When do the charges 1 and −2 bind the state (1,0,1)?

An electron in ℝ³ has H = −½Δ − 1/r_A + 2/r_B in atomic units, with A and B fixed R apart. In ξ = (r_A+r_B)/R and η = (r_B−r_A)/R, that state has axial angular momentum m = 1, one node in ξ and no node in η. We enclose the critical distance R* beyond which its energy E is negative.

Bounds are rounded outwards (lower ones down, upper ones up). Gaps and percentages come from the printed bounds, and the last table's shares are rounded down.

Far apart it is A's n = 3 parabolic state with n₁ = 1 and n₂ = 0, and E ≈ −1/18 + 2/R − 9/R², whose first two terms cancel at R = 36. By scaling, a level once bound stays so as R grows. At zero energy, 2r_Ar_B·H splits into X = −∂(ξ²−1)∂ + 1/(ξ²−1) + Rξ and Y = −∂(1−η²)∂ + 1/(1−η²) − 3Rη. The state is bound exactly when X's second eigenvalue α and Y's lowest β have α + β < 0.
Put κ² = 2R and x = κ(ξ−1). Expand in Laguerre functions, f = √x e^(−x/2) Σ cₖLₖ⁽¹⁾(x), whose squared norms go as the binomials C(k+1,1). X is the diagonal κ(2k+2) + κ²/2 + ¼, plus D†D with D = x d/dx + ½, minus 0.5κ/(x+2κ). D†D is a sum of squares, Σ ¼C(k+1,1)[k·cₖ₋₁ − (k+2)cₖ₊₁]². The last term is −1/4 plus more squares, since f²x/(x+2κ) is the minimum of (f−d)² + xd²/(2κ) over a second series d with coefficients dₖ. On series Σ (2l+1)uₗPₗ⁽¹⁾(η) of associated Legendre functions, Y has the form Σ C(l+1,2)[(2l+1)(l²+l−3R)uₗ² + 3R(l+2)(uₗ−uₗ₊₁)²]. Dropping squares lowers every eigenvalue, setting coefficients to zero raises it, and the negative pivots of Gaussian elimination count a form's negative eigenvalues. Forms are shown rounded, but their pivots come from the exact ones.

Take κ = 7.5, so R = 28.125, and drop the squares that reach k ≥ 4 or l ≥ 9. X − 59.5 leaves a tail ≥ 43.6 and
−16.38c₀² − 2.75c₁² + 40.88c₂² + 114.5c₃² + 0.25(2c₁)² + 0.5(c₀ − 3c₂)² + 0.75(2c₁ − 4c₃)² + 0.25(c₀ − d₀)² + 0.5(c₁ − d₁)² + 0.75(c₂ − d₂)² + (c₃ − d₃)² + 0.03333(d₀ − d₁)² + 0.1(d₁ − d₂)² + 0.2(d₂ − d₃)²,
with the pivots 0.283 (d₀), −15.8 (c₀), 0.629 (d₁), 1.35 (c₁), 1.03 (d₂), 45.7 (c₂), 1.16 (d₃), 99.8 (c₃), so α ≥ 59.5. Y + 59.5 leaves a tail ≥ 65.1 and this matrix:
l | diagonal | to l+1 | pivot
1 | 184.5 | −253.1 | 185
2 | 982.5 | −1013 | 635
3 | 3003 | −2531 | 1389
4 | 7155 | −5063 | 2543
5 | 14768 | −8859 | 4688
6 | 27710 | −14175 | 10967
7 | 48510 | −21263 | 30189
8 | 50103 | – | 35127
With no negative pivot, β ≥ −59.5, so R* ≥ 28.125.

Take κ = 7.8, so R = 30.42, and zero the coefficients with k ≥ 4 or l ≥ 9. X − 64 leaves the form
−17.98c₀² − 4.76c₁² + 39.66c₂² + 115.3c₃² + 0.25(2c₁)² + 0.5(c₀ − 3c₂)² + 0.75(2c₁ − 4c₃)² + (3c₂)² + 1.25(4c₃)² + 0.25(c₀ − d₀)² + 0.5(c₁ − d₁)² + 0.75(c₂ − d₂)² + (c₃ − d₃)² + 0.03205(d₀ − d₁)² + 0.09615(d₁ − d₂)² + 0.1923(d₂ − d₃)² + 0.3205d₃²,
with the pivots 0.282 (d₀), −17.5 (c₀), 0.625 (d₁), −0.660 (c₁), 1.03 (d₂), 53.5 (c₂), 1.48 (d₃), 202 (c₃), so α < 64. Y + 64 leaves this matrix:
l | diagonal | to l+1 | pivot
1 | 198 | −273.8 | 198
2 | 1050 | −1095 | 671
3 | 3192 | −2738 | 1406
4 | 7560 | −5476 | 2228
5 | 15510 | −9582 | 2055
6 | 28938 | −15332 | −15746
7 | 50400 | −22998 | 65328
8 | 83232 | – | 75136
With one negative pivot, β < −64, so R* < 30.42.

With R tuned, longer cuts close in on R*:
Laguerre terms | Legendre terms | R* ≥ | R* < | gap/R* | time
3 | 2 | 13 | 309 | 1011% | 20 ms
3 | 4 | 20.5 | 34.6 | 48% | 10 ms
3 | 6 | 26.8 | 29.7 | 9.9% | 10 ms
4 | 8 | 29.223 | 29.276 | 0.18% | 20 ms
6 | 10 | 29.26756 | 29.26803 | 0.0016% | 20 ms
9 | 12 | 29.2679663 | 29.2679714 | 1.7×10⁻⁵% | 40 ms
The estimate 36 was 23% too large.

Past 29.3, separation at E < 0 encloses the energy:
R | E | share of −1/18, at least | large-R series
32 | [−0.00393, −0.00355] | 6.3% | −0.00184
38 | [−0.0102, −0.0101] | 18% | −0.00916
47 | [−0.0176, −0.0175] | 31% | −0.0171
59 | [−0.0245, −0.0244] | 43% | −0.0242
88 | [−0.0341, −0.0340] | 61% | −0.0340
150 | [−0.0427, −0.0426] | 76% | −0.0426